The vorticity at which a superconducting ring nucleates in a non-uniform field

The linearized Ginzburg–Landau operator H = (−i∇ − A)² acts on the continuum ring 1/3 < r < 1, with ∂ψ/∂r = 0 at r = 1/3 and ∂ψ/∂r = 0 at r = 1. The field is B = 2 + 4r², in the hole too, plus a line of 0.25 flux quanta at the centre, so A_φ = 0.25/r + r + r³. Which angular factor e^(imφ) has the lowest level E, and what is E?

Bounds are rounded outwards (lower ones down, upper ones up). Gaps come from the printed numbers.

The enclosed flux is Φ = 0.25 + r² + r⁴ quanta, and sector m has the potential (m − Φ)²/r². Since 121/324 ≤ Φ ≤ 2.25, any m < 0 or m > 3 has a higher potential everywhere than the nearer of those two, and can't be lowest. Put r = 1/3 + (2/3)x and call the radial function f(x). For f > 0 obeying the boundary conditions, a sector's lowest level lies within the range of Hf/f (Barta). When its numerator and denominator are expanded in x^j(1 − x)^(n − j), with n the larger degree, Hf/f is a weighted mean of the ratios of their coefficients. Numerical solutions suggest separating the sectors at 1.7.

m = 1: Hf = [−(26244 + 104976x + 104976x²)f″ − (52488 + 104976x)f′ + (41209 − 71456x − 66464x² + 32512x³ + 76672x⁴ + 83968x⁵ + 47104x⁶ + 16384x⁷ + 4096x⁸)f]/(11664 + 46656x + 46656x²), with f′(1) = 0 and f′(0) = 0.
  f = 2 + x² − 2x³ + x⁴, f′ = 2x − 6x² + 4x³,
  Hf/f = (29930 − 142912x + 748089x² + 331054x³ − 1408615x⁴ + 261920x⁵ + 39392x⁶ − 4096x⁷ − 35968x⁸ + 6144x⁹ + 18432x¹⁰ + 8192x¹¹ + 4096x¹²)/(23328 + 93312x + 104976x² + 23328x³ − 34992x⁴ − 46656x⁵ + 46656x⁶).
The ratios are 29930/23328 ≈ 1.28, 216248/373248 ≈ 0.58, 1151437/2671056 ≈ 0.43, 6536384/11337408 ≈ 0.58, 26469746/31842720 ≈ 0.83, 67225224/62379072 ≈ 1.08, 108968814/87410016 ≈ 1.25, 114760584/88319808 ≈ 1.30, 77564466/63942048 ≈ 1.21, 31477248/32425920 ≈ 0.97, 6127245/10975824 ≈ 0.56, −52488/2239488 ≈ −0.02, −144342/209952 ≈ −0.69, all below 1.7.

m = 0: Hf = [−(26244 + 104976x + 104976x²)f″ − (52488 + 104976x)f′ + (14641 + 42592x + 89056x² + 115456x³ + 118144x⁴ + 83968x⁵ + 47104x⁶ + 16384x⁷ + 4096x⁸)f]/(11664 + 46656x + 46656x²).
  f = 6 − 3x² + 2x³, f′ = −6x + 6x²,
  Hf/f = (245310 + 885408x + 175485x² − 1295326x³ + 526880x⁴ + 335552x⁵ + 159104x⁶ + 82688x⁷ + 51200x⁸ + 45056x⁹ + 20480x¹⁰ + 8192x¹¹)/(69984 + 279936x + 244944x² − 116640x³ − 46656x⁴ + 93312x⁵).
The ratios are 245310/69984 ≈ 3.51, 3583818/1049760 ≈ 3.41, 22521615/6893424 ≈ 3.27, 80603549/26232336 ≈ 3.07, 183682992/64525248 ≈ 2.85, 281764224/108195264 ≈ 2.60, 299265786/126787680 ≈ 2.36, 222678558/104346144 ≈ 2.13, 116052426/59416416 ≈ 1.95, 41767326/22418208 ≈ 1.86, 9861183/5073840 ≈ 1.94, 1240029/524880 ≈ 2.36, all above 1.7.

m = 2: Hf = [−(26244 + 104976x + 104976x²)f″ − (52488 + 104976x)f′ + (277729 − 185504x − 221984x² − 50432x³ + 35200x⁴ + 83968x⁵ + 47104x⁶ + 16384x⁷ + 4096x⁸)f]/(11664 + 46656x + 46656x²).
  f = 3 + 12x² − 19x³ + 12x⁴ − 3x⁵, f′ = 24x − 57x² + 48x³ − 15x⁴,
  Hf/f = (203331 − 1343832x + 8807892x² − 5764627x³ − 8770396x⁴ + 8678381x⁵ − 585376x⁶ + 448736x⁷ − 444160x⁸ + 203648x⁹ + 51200x¹⁰ − 22528x¹¹ − 12288x¹³)/(34992 + 139968x + 279936x² + 338256x³ − 186624x⁴ − 361584x⁵ + 419904x⁶ − 139968x⁷).
The ratios are 203331/34992 ≈ 5.81, 1299471/594864 ≈ 2.18, 8541726/4688928 ≈ 1.82, 60581939/22663152 ≈ 2.67, 267756019/74404656 ≈ 3.60, 720128939/173688624 ≈ 4.15, 1252557588/294679296 ≈ 4.25, 1468522170/366739488 ≈ 4.00, 1184806953/334675152 ≈ 3.54, 662860017/221487696 ≈ 2.99, 258243390/103552992 ≈ 2.49, 70802667/32460912 ≈ 2.18, 13548465/6123600 ≈ 2.21, 1449981/524880 ≈ 2.76, all above 1.7.

m = 3: Hf = [−(26244 + 104976x + 104976x²)f″ − (52488 + 104976x)f′ + (724201 − 299552x − 377504x² − 133376x³ − 6272x⁴ + 83968x⁵ + 47104x⁶ + 16384x⁷ + 4096x⁸)f]/(11664 + 46656x + 46656x²).
  f = 1 + 3x² − 2x³, f′ = 6x − 6x²,
  Hf/f = (566737 − 929408x + 2110027x² − 590866x³ − 539680x⁴ + 438848x⁵ + 295040x⁶ + 280832x⁷ − 22528x⁸ − 45056x⁹ − 20480x¹⁰ − 8192x¹¹)/(11664 + 46656x + 81648x² + 116640x³ + 46656x⁴ − 93312x⁵).
The ratios are 566737/11664 ≈ 48.59, 5304699/174960 ≈ 30.32, 23986482/1189728 ≈ 20.16, 70087622/4875552 ≈ 14.38, 146188614/13366944 ≈ 10.94, 224015922/25544160 ≈ 8.77, 251991432/34385472 ≈ 7.33, 205800264/32332608 ≈ 6.37, 120075777/20680272 ≈ 5.81, 48536091/8526384 ≈ 5.69, 12479022/2029536 ≈ 6.15, 1535274/209952 ≈ 7.31, all above 1.7.

So the ground state has m = 1. Polynomials fitted to flatten Hf/f about the numerical energies, checked exactly, for it and for m = 0, which lies about 1.83 higher:
degree | E ≥ | E ≤ | m = 0 level ≥ | ≤ | E's gap/splitting | seconds
3 | −0.2 | 2.8 | 2.18 | 3.12 | 1.6 | 0.008
4 | 0.25 | 1.14 | 2.38 | 2.57 | 0.49 | 0.01
6 | 0.56 | 0.72 | 2.4668 | 2.4739 | 0.087 | 0.02
8 | 0.628 | 0.646 | 2.47013 | 2.47039 | 0.0098 | 0.02
11 | 0.63623 | 0.63678 | 2.470242 | 2.470262 | 3.0e-4 | 0.03
15 | 0.6364966 | 0.6365014 | 2.47025166 | 2.47025184 | 2.6e-6 | 0.04

The candidate sectors' lowest levels are about 2.470 (m = 0), 0.636 (m = 1), 2.954 (m = 2) and 7.806 (m = 3). The commutator bound H ≥ B would claim 22/9, which is false here: it omits a boundary term.

The lowest sector as B is scaled, with the flux line fixed:
factor | m | lower | upper
0.3 | 0 | 0.5304 | 0.5305
0.55 | 1 | 0.5612 | 0.5613
0.85 | 1 | 0.5414 | 0.5415
1 | 1 | 0.6364 | 0.6366
1.1 | 1 | 0.7370 | 0.7371
So E is lower at factor 0.85 than at 0.55, although the field is stronger.